Sharing out the kinetic energy in H₅⁴⁺ as a crossed bow tie

Nucleus 1 (charge 1) is at (0,0,0); nuclei 2,3 (charge 1) are at height z = 1.2, 1 from the z axis, at azimuths 0° and 180°; nuclei 4,5 (charge 1) are at height z = −1.2, 1 from the z axis, at azimuths 90° and 270°. They are held fixed. An electron in ℝ³, at distances r₁, …, r₅ from them, has H = −½Δ − 1/r₁ − … − 1/r₅ in atomic units. How well do fragments of fewer than 5 nuclei bound its ground energy E from below?

Bounds are rounded outwards (lower ones down, upper ones up). Gaps, and the percentages of them closed, come from the printed bounds.

The point group D₂d makes the sites within {2–5} equivalent. The distances are
site | to 1 | to 2 | to 3 | to 4 | to 5
1 | 0 | 1.56 | 1.56 | 1.56 | 1.56
2 | 1.56 | 0 | 2 | 2.79 | 2.79

If H is an average of Hamiltonians with charges on fewer sites, E is at least the average of their ground energies, since H's ground state is a trial state for each of these fragments. If each fragment's weight is shared among its images under D₂d, it's enough to match the total charges 1 on {1} and 4 on {2–5}. Single atoms do best with charge 5 each and the weights 1/5 and 4/5, which gives E ≥ −12.5. For more sites, a search with linear programs picks weights, and charges in steps of 0.5. Pairs are certified in spheroidal coordinates, larger fragments by Birman–Schwinger.

With nearest-neighbour pairs:
−½Δ − 1/r₁ − 4/r₂ (sites 1.56 apart) ≥ −8.642, weight 1
Its images average to H, so E ≥ −8.642.

With all pairs:
−½Δ − 2.5/r₁ − 2.5/r₂ (sites 1.56 apart) ≥ −5.030, weight 2/5
−½Δ − 2.5/r₂ − 2.5/r₄ (sites 2.79 apart) ≥ −4.059, weight 3/5
The charges add up: (2/5)(2.5) = 1 on {1}; (2/5)(2.5) + (3/5)(5) = 4 on {2–5}. So E ≥ −(2/5)(5.030) − (3/5)(4.059) ≥ −4.448.

With triples:
−½Δ − 1.5/r₁ − 1.5/r₂ − 1.5/r₄ (sites 1.56, 1.56, 2.79 apart) ≥ −3.169, weight 1/6
−½Δ − 1.5/r₁ − 2/r₂ − 2/r₄ ≥ −4.031, weight 1/2
−½Δ − 1.5/r₂ − 1.5/r₃ − 1.5/r₄ (sites 2, 2.79, 2.79 apart) ≥ −2.636, weight 1/3
The charges add up: (1/6)(1.5) + (1/2)(1.5) = 1 on {1}; (1/6)(3) + (1/2)(4) + (1/3)(4.5) = 4 on {2–5}. So E ≥ −(1/6)(3.169) − (1/2)(4.031) − (1/3)(2.636) ≥ −3.423.

With quadruples:
−½Δ − 1/r₁ − 1/r₂ − 1/r₃ − 1/r₄ (sites 1.56, 1.56, 1.56, 2, 2.79, 2.79 apart) ≥ −2.414, weight 1/2
−½Δ − 1.5/r₁ − 1.5/r₂ − 1.5/r₃ − 1.5/r₄ ≥ −4.121, weight 1/3
−½Δ − 1.5/r₂ − 1.5/r₃ − 1.5/r₄ − 1.5/r₅ (sites 2, 2.79, 2.79, 2.79, 2.79, 2 apart) ≥ −3.326, weight 1/6
The charges add up: (1/2)(1) + (1/3)(1.5) = 1 on {1}; (1/2)(3) + (1/3)(4.5) + (1/6)(6) = 4 on {2–5}. So E ≥ −(1/2)(2.414) − (1/3)(4.121) − (1/6)(3.326) ≥ −3.135.

All 5 nuclei together, with 17 Sturmian shells each, give −2.9772 ≤ E ≤ −2.9758 in 2.5 s. Gaps are measured from −2.9758.
fragments | site sets tried | lower | gap/(−E) | previous gap closed | added time
atoms | 2 | −12.5 | 320% | – | –
nearest-neighbour pairs | 1 | −8.642 | 190% | 41% | 0.2 s
all pairs | 3 | −4.448 | 49% | 74% | 0.1 s
triples | 3 | −3.423 | 15% | 70% | 12 s
quadruples | 2 | −3.135 | 5.3% | 64% | 10 s

By weight, the chosen pairs are 2.30 apart, against 2.14 over all 10 pairs. Searching again without one pair and its equivalents takes −4.448 to −5.230 for {1,2} and −4.729 for {2,4}. The pair bound lets each fragment choose its own state, with these uncertified moments:
state | ⟨−½Δ⟩ | ⟨1/r⟩ at 1 | ⟨1/r⟩ at 2–5
{1,2}, charges 2.5, 2.5 | 2.75 | 1.56 | 1.56
{2,4}, charges 2.5, 2.5 | 2.97 | – | 1.41
all 5 | 0.84 | 1.22 | 0.651
On average they pay 2.88 of kinetic energy for 7.33 of attraction, where the real state pays 0.84 for 3.8.

The nuclei repel by at least 4.996, so the −4.448 from all pairs, unlike the atoms' bound, puts this geometry above −0.5, the energy of hydrogen and 4 distant bare nuclei.